Is there a complete gap above band 1 of an oblique lattice with plane group p2?

An atom in the infinite continuum has H = −∇² + V with

V = 1.5 cos x + 2 cos(x − y).

The coordinates are the phases bᵢ·r of the cell's reciprocal basis, so ∇² = ∂x² + 0.5∂x∂y + 1.25∂y², with energies in units of ħ²b₁²/2m. Reciprocal vectors G = (h, j) have integer entries, and |G|² = h² + 0.5hj + 1.25j². Bound Δ = min E₂(k) − max E₁(k), over the whole Brillouin zone of the primitive cell. Γ is the point k = 0.

Bounds are rounded outwards (lower ones down, upper ones up), and squared distances are rounded up. Percentages and bounds on Δ come from the printed numbers, unless marked “before rounding” or “by slope”.

Term by term, V ≥ v = −(1.5×1 + 2×1) = −3.5. Treated as separate oscillators (uncertified), the wells give Δ ≈ 1.3.

well at (in units of π) | per primitive cell | V | curvatures κ | quanta √(2κ) | lowest level
(1, 0) | 1 | −3.50 | 0.861, 4.14 | 1.31, 2.88 | −1.41

Symmetry and time reversal leave 1/2 of the zone, a polygon with corners (5/38, −10/19), (−5/38, 10/19), (23/38, −8/19), (15/38, 8/19) and (15/38, −11/19), where |k|² ≤ 35/76. Plane waves up to a cutoff give upper bounds. On the rest H(k) ≥ d(G) = (|G| − |k|max)² − 3.5. If every d exceeds −0.3, subtracting Σ V|G⟩⟨G|V/(d + 0.3) over them (Schur) gives a lower matrix, whose levels below −0.3 are lower bounds at every k. Where a coarse search puts the edges, the two matrices give:

G² up to | waves | least d | E₁ at (0, 1/2) | E₂ at (0, 1/2)
4 | 11 | (√4.25 − 0.679)² − 3.5 ≈ −1.6 | ≤ −1.36, no lower bound | ≤ −0.32, no lower bound
7 | 23 | (√8.75 − 0.679)² − 3.5 ≈ 1.7 | [−1.598, −1.559] | [−0.591, −0.543]
17 | 51 | (√18.25 − 0.679)² − 3.5 ≈ 9.4 | [−1.56898, −1.56892] | [−0.55720, −0.55710]

With 51 waves, the symmetry points and corners show that Δ ≤ −0.55 + 1.57 = 1.02:

k | levels for V = 0 | E₁ | E₂
Γ | 0, 1 (×2) | [−1.60, −1.59] | [−0.43, −0.42]
(1/2, 0) | 1/4 (×2) | [−1.59, −1.58] | [−0.49, −0.48]
(0, 1/2) | 5/16 (×2) | [−1.57, −1.56] | [−0.56, −0.55]
(1/2, −1/2) | 7/16 (×2) | [−1.58, −1.57] | [−0.51, −0.50]
(5/38, −10/19) | 0.33 (×2) | [−1.57, −1.56] | [−0.56, −0.55]
(23/38, −8/19) | 0.46 (×3) | [−1.58, −1.57] | [−0.52, −0.51]

In between, use that H(k) − |k|² is affine in k. Cut the domain into six cells and freeze the lowest state of each centre. Its energy is at least E₁ and convex in k, so the corners prove E₁ ≤ −1.35:

corners | top Ritz value there
(0, 0), (−5/38, 10/19), (15/38, 8/19) | −1.44, −1.48, −1.44
(5/38, −10/19), (0, 0), (5/19, −1/19) | −1.42, −1.54, −1.54
(5/38, −10/19), (23/38, −8/19), (5/19, −1/19) | −1.46, −1.49, −1.49
(5/38, −10/19), (23/38, −8/19), (15/38, −11/19) | −1.50, −1.50, −1.56
(5/19, −1/19), (0, 0), (15/38, 8/19) | −1.55, −1.51, −1.39
(5/19, −1/19), (23/38, −8/19), (15/38, 8/19) | −1.55, −1.38, −1.35

For E₂, cut the domain afresh, and in each cell add to the lower matrix a large multiple of the projector on the centre's lowest state. That has rank one, so the least eigenvalue μ is still at most E₂. For any point c, μ − |k − c|² is concave in k, so its least value at the corners bounds the whole cell. With rounded entries this gives E₂ ≥ −0.85:

corners | μ there | c | squared distance to c | least difference
(0, 0), (−5/38, 10/19), (15/38, 8/19) | −0.54, −0.56, −0.61 | (0.18, 0.28) | 0.16, 0.14, 0.09 | −0.70
(5/38, −10/19), (0, 0), (5/19, −1/19) | −0.66, −0.43, −0.50 | (0.17, −0.4) | 0.03, 0.20, 0.18 | −0.69
(5/38, −10/19), (23/38, −8/19), (5/19, −1/19) | −0.65, −0.53, −0.50 | (0.22, −0.42) | 0.03, 0.15, 0.18 | −0.68
(5/38, −10/19), (23/38, −8/19), (15/38, −11/19) | −0.58, −0.57, −0.52 | (0.36, −0.48) | 0.07, 0.08, 0.02 | −0.65
(5/19, −1/19), (0, 0), (15/38, 8/19) | −0.47, −0.49, −0.67 | (0.27, 0.29) | 0.15, 0.22, 0.05 | −0.72
(5/19, −1/19), (23/38, −8/19), (15/38, 8/19) | −0.48, −0.59, −0.67 | (0.49, 0.04) | 0.08, 0.26, 0.18 | −0.85

Conversely, E₁ ≥ −1.56898 at (0, 1/2) and E₂ ≤ −0.55710 there too, so Δ ≤ 1.01188. The slack is the distance to that, as a share of its size. Now bisect the worst cell repeatedly, each half keeping its parent's bound if that is better. Here the corner values and distances aren't rounded. For comparison, the last column uses only that √(E + 3.5) has slope at most 1 in k, with at least as many cells.

cells | max E₁ ≤ | min E₂ ≥ | Δ ≥ | slack | time | Δ ≥, by slope
3 + 3 | −1.06 | −1.11 | −0.05 | 105% | 14 ms | −3.55
6 + 6 | −1.35 | −0.84 | 0.51 | 50% | 42 ms | −1.93
24 + 24 | −1.526 | −0.579 | 0.947 | 6.4% | 0.2 s | −0.25
100 + 100 | −1.5634 | −0.5572 | 1.0062 | 0.56% | 0.8 s | 0.44
400 + 100 | −1.56883 | −0.55720 | 1.01163 | 0.025% | 1.8 s | 0.75

So 1.01163 ≤ Δ ≤ 1.01188, and the gap is complete. Before rounding, the cutoff's uncertainty in the two levels behind the upper bound makes up 62% of this interval. Discarding the cells whose bounds rule them out puts the minimum within 0.11 of (0, 1/2), up to symmetry. The oscillator estimate is about 1.3 times the gap.

The same proof at other depths gives:

V scaled by | max E₁ | min E₂ | Δ
0.25 | [0.07, 0.08] | [0.25, 0.26] | [0.17, 0.19]
0.5 | [−0.42, −0.41] | [0.08, 0.09] | [0.49, 0.51]
0.75 | [−0.97, −0.96] | [−0.20, −0.18] | [0.76, 0.79]
1 | [−1.56898, −1.56883] | [−0.55720, −0.55710] | [1.01163, 1.01188]